A two-dimensional donor in a disc with a harmonic potential: Temple and Lehmann bounds

In effective atomic units, H = −½∇² − 1/r + 0.125r² acts in the 2D continuum region r < 1.5, with ψ = 0 at r = 1.5. States go as e^(imφ). Enclose E, the lowest level with m = −1. Levels are counted within that sector.

Bounds, including intermediate ones, are rounded outwards (lower ones down, upper ones up). Gaps and percentages come from the printed numbers.

If E < ρ ≤ E₂, the second level, then (H − E)(H − ρ) ≥ 0. That gives Temple's E ≥ ⟨H⟩ − variance/(ρ − ⟨H⟩) whenever ⟨H⟩ < ρ. The term 0.125r² is at least 0. Removing the wall at r = 1.5 lowers every level, to the Coulomb level n = 1 + 3/2 = 5/2, so E₂ ≥ −1²/(2·2.5²) = −0.08000. A share 0.14 of the kinetic energy holds −1/r above its level n = 3/2, −(2/9)/0.14. The other 0.86 sees the empty cavity, whose second level exceeds 10.93, so E₂ ≥ 0.86·10.93 − (2/9)/0.14 ≥ 7.812. The tangent 1/r ≤ (7/32)/r² + 8/7 turns the empty cavity's Bessel order 1 into 3/4. That function's second positive zero exceeds 6.652, so E₂ ≥ 6.652²/4.5 − 8/7 ≥ 8.690. Rounding down, take ρ = 8.6.

Put r = 1.5x and write the radial function as r f(x). On 0 < x < 1,
  Hf = [−64x f″ − 192f′ − (192 − 81x³)f]/(288x).
The measure is x³ dx, and f needs f(1) = 0. The first three basis functions are
  f₁ = 1 − x,  Hf₁ = 2/3 + (9/32)x² − (9/32)x³
  f₂ = x − x²,  Hf₂ = −(2/3)/x + 10/9 + (2/3)x + (9/32)x³ − (9/32)x⁴
  f₃ = x² − x³,  Hf₃ = −16/9 + (8/3)x + (2/3)x² + (9/32)x⁴ − (9/32)x⁵
i, j | ⟨fᵢ, fⱼ⟩ | ⟨fᵢ, Hfⱼ⟩ | ⟨Hfᵢ, Hfⱼ⟩
1, 1 | 1/60 | 941/26880 | 310327/2580480
1, 2 | 1/105 | 941/40320 | 1426069/10644480
2, 2 | 1/168 | 985/48384 | 8206703/42577920
1, 3 | 1/168 | 1343/80640 | 663031/4730880
2, 3 | 1/252 | 5557/332640 | 5063243/23721984
3, 3 | 1/360 | 19927/1330560 | ≈0.253701987

Alone, f₁ has ⟨H⟩ = 941/448 ≈ 2.100 and variance 2.804. Subtracting 2.804/6.5 ≈ 0.431 gives E ≥ 1.669.
The 2×2 secular equation 55296ε² − 670688ε + 1092501 = 0 has roots 1.9389 and 10.191 (rounded up), so E ≤ 1.9389. Lehmann's vector, which maximizes the Temple bound, is near
  f = 5f₁ − 3f₂ = 5 − 8x + 3x²,
  Hf = 2/x − 2x + (45/32)x² − (9/4)x³ + (27/32)x⁴,
with ⟨H⟩ = 963/496 ≈ 1.9415 and variance 0.1433. Subtracting 0.1433/6.659 ≈ 0.0215 gives E ≥ 1.9200.
The 3×3 secular equation ε³ − 36.30682ε² + 303.7485ε − 458.8999 ≈ 0 has roots 1.9341, 9.5639 and 24.809 (rounded up), so E ≤ 1.9341. Lehmann's vector is near
  f = 9f₁ − 4f₃ = 9 − 9x − 4x² + 4x³,
  Hf = 118/9 − (32/3)x − (13/96)x² − (81/32)x³ − (9/8)x⁴ + (9/8)x⁵,
with ⟨H⟩ ≈ 1.9424 and variance 0.06760. Subtracting 0.06760/6.658 ≈ 0.0102 gives E ≥ 1.9322.

More polynomials close the gap, which is given relative to Δ = E₂ − E ≈ 7.32:
functions | Ritz upper | Temple with Ritz's vector | Lehmann lower | gap/Δ | seconds
1 | 2.11 | 1.66 | 1.66 | 0.061 | 0.002
2 | 1.939 | 1.917 | 1.920 | 0.0026 | 0.002
3 | 1.9341 | 1.9282 | 1.9323 | 2.5e-4 | 0.003
4 | 1.933579 | 1.933557 | 1.933564 | 2.0e-6 | 0.004
6 | 1.9335767382 | 1.9335767347 | 1.9335767363 | 2.6e-10 | 0.008

The lower bound that each floor gives, with three functions (the last is min Hψ/ψ for a polynomial with one node):
floor | ρ | Lehmann
free atom | −0.08 | no bound
shared kinetic energy | 7.812 | 1.93148
inverse-square tangent | 8.69 | 1.93244
local energy | 9.25 | 1.93317
At ρ = 8.6, raising the lower bound from 1.9323 to 1.9335767363 closes 71% of the 3-function gap.

Local-energy bounds on the same level as the outer wall moves:
outer wall's r | lower | upper
1.05 | 4.7013 | 4.7014
1.35 | 2.5316 | 2.5317
1.5 | 1.9335 | 1.9336
1.95 | 0.9700 | 0.9701